Spectral gap of a quantum graph with eight vertices and 13 wires

The wires are AB, AC, AF, BC, BH, CD, DE, GH of length 1; DG, EF, EH, FG, FH of length 2. The Hamiltonian is −d²/dx², with ψ continuous and outgoing slopes that add up to zero at each vertex, so λ₁ = 0. Bound the gap λ₂. Which wire's length matters most?

Bounds are rounded outwards (lower ones down, upper ones up). Percentages and ratios come from the printed bounds.

No single cut disconnects the graph, so rearrangement compares it with a ring of the same length 18: λ₂ ≥ π²/81 ≥ 0.121.

From above, take ψ linear on each wire, with A = 12, B = 11, C = 12, D = −1, E = −7, F = −1, G = −8, H = −3.

wire | ℓ | ∫ψ′² | ∫ψ | ∫ψ²
AB | 1 | 1 | 23/2 | 397/3
AC | 1 | 0 | 12 | 144
AF | 1 | 169 | 11/2 | 133/3
BC | 1 | 1 | 23/2 | 397/3
BH | 1 | 196 | 4 | 97/3
CD | 1 | 169 | 11/2 | 133/3
DE | 1 | 36 | −4 | 19
DG | 2 | 49/2 | −9 | 146/3
EF | 2 | 18 | −8 | 38
EH | 2 | 8 | −10 | 158/3
FG | 2 | 49/2 | −9 | 146/3
FH | 2 | 2 | −4 | 26/3
GH | 1 | 25 | −11/2 | 97/3
all | 18 | 674 | 1/2 | 2333/3

With its mean removed, λ₂ ≤ 674/(2333/3 − (1/2)²/18) = 48528/55991 ≤ 0.8668.

On all such functions, ∫ψ′² − 0.84∫ψ² has the diagonal (2.16, 2.16, 2.16, 1.38, 0.6, 0.54, 0.6, 1.32) and the off-diagonals −1.14 for ℓ = 1 and −0.78 for ℓ = 2. Of its pivots 2.16, 1.56, −0.388, 4.73, 0.325, 0.881, 0.353, 1.07, one is negative, so these functions' gap exceeds 0.84. The rest of a general ψ vanishes at the vertices, adds its energy without a cross term, and costs at least π²/4. By Cauchy–Schwarz, 1/λ₂ ≤ 1/0.84 + 4/π², so λ₂ ≥ 0.6266. Dividing the wires into equal elements, the same two arguments give:

length | nodes | lower | upper | width/upper | time
1 | 13 | 0.756 | 0.820 | 7.8% | 2 ms
1/2 | 31 | 0.765 | 0.782 | 2.2% | 3 ms
1/4 | 67 | 0.7680 | 0.7718 | 0.49% | 4 ms
1/8 | 139 | 0.76855 | 0.76949 | 0.12% | 10 ms

On a wire of length ℓ, a solution of energy k² is fixed by its end values, which allows an exact count. The number of levels below k² is Σ⌊kℓ/π⌋ plus the number of negative Gaussian pivots of the vertex matrix with diagonal Σ cot kℓ and off-diagonals −1/sin kℓ.

Here every kℓ is below π, so only the pivots count.

k | pivots, A to H | count
0.87676 | 2.50, 1.82, −0.335, 6.53, 0.203, 0.672, 0.092, 0.0031 | 1
0.87677 | 2.50, 1.82, −0.335, 6.53, 0.203, 0.672, 0.092, −0.0030 | 2

The count alone gives 0.768708 ≤ λ₂ ≤ 0.768726, and its lower bound is 6.4 times the first one.

Shortening a wire cannot lower λ₂. Here each in turn loses a length of 1/2.

wire | trial ψ at its vertices | new λ₂ ≥ | new λ₂ ≤ | change of midpoint
BH | 11, −3 | 0.83629 | 0.83630 | +8.8%
AF | 12, −1 | 0.84689 | 0.84690 | +10%
CD | 12, −1 | 0.86035 | 0.86036 | +12%
DG | −1, −8 | 0.78322 | 0.78323 | +1.9%
FG | −1, −8 | 0.78343 | 0.78344 | +1.9%
DE | −1, −7 | 0.78567 | 0.78568 | +2.2%
EF | −7, −1 | 0.77846 | 0.77847 | +1.3%
GH | −8, −3 | 0.78605 | 0.78606 | +2.3%
EH | −7, −3 | 0.77850 | 0.77851 | +1.3%
FH | −1, −3 | 0.77011 | 0.77012 | +0.18%
AB | 12, 11 | 0.82483 | 0.82484 | +7.3%
BC | 11, 12 | 0.83197 | 0.83198 | +8.2%
AC | 12, 12 | 0.83867 | 0.83868 | +9.1%

Among these, the largest rise is 12%, for CD.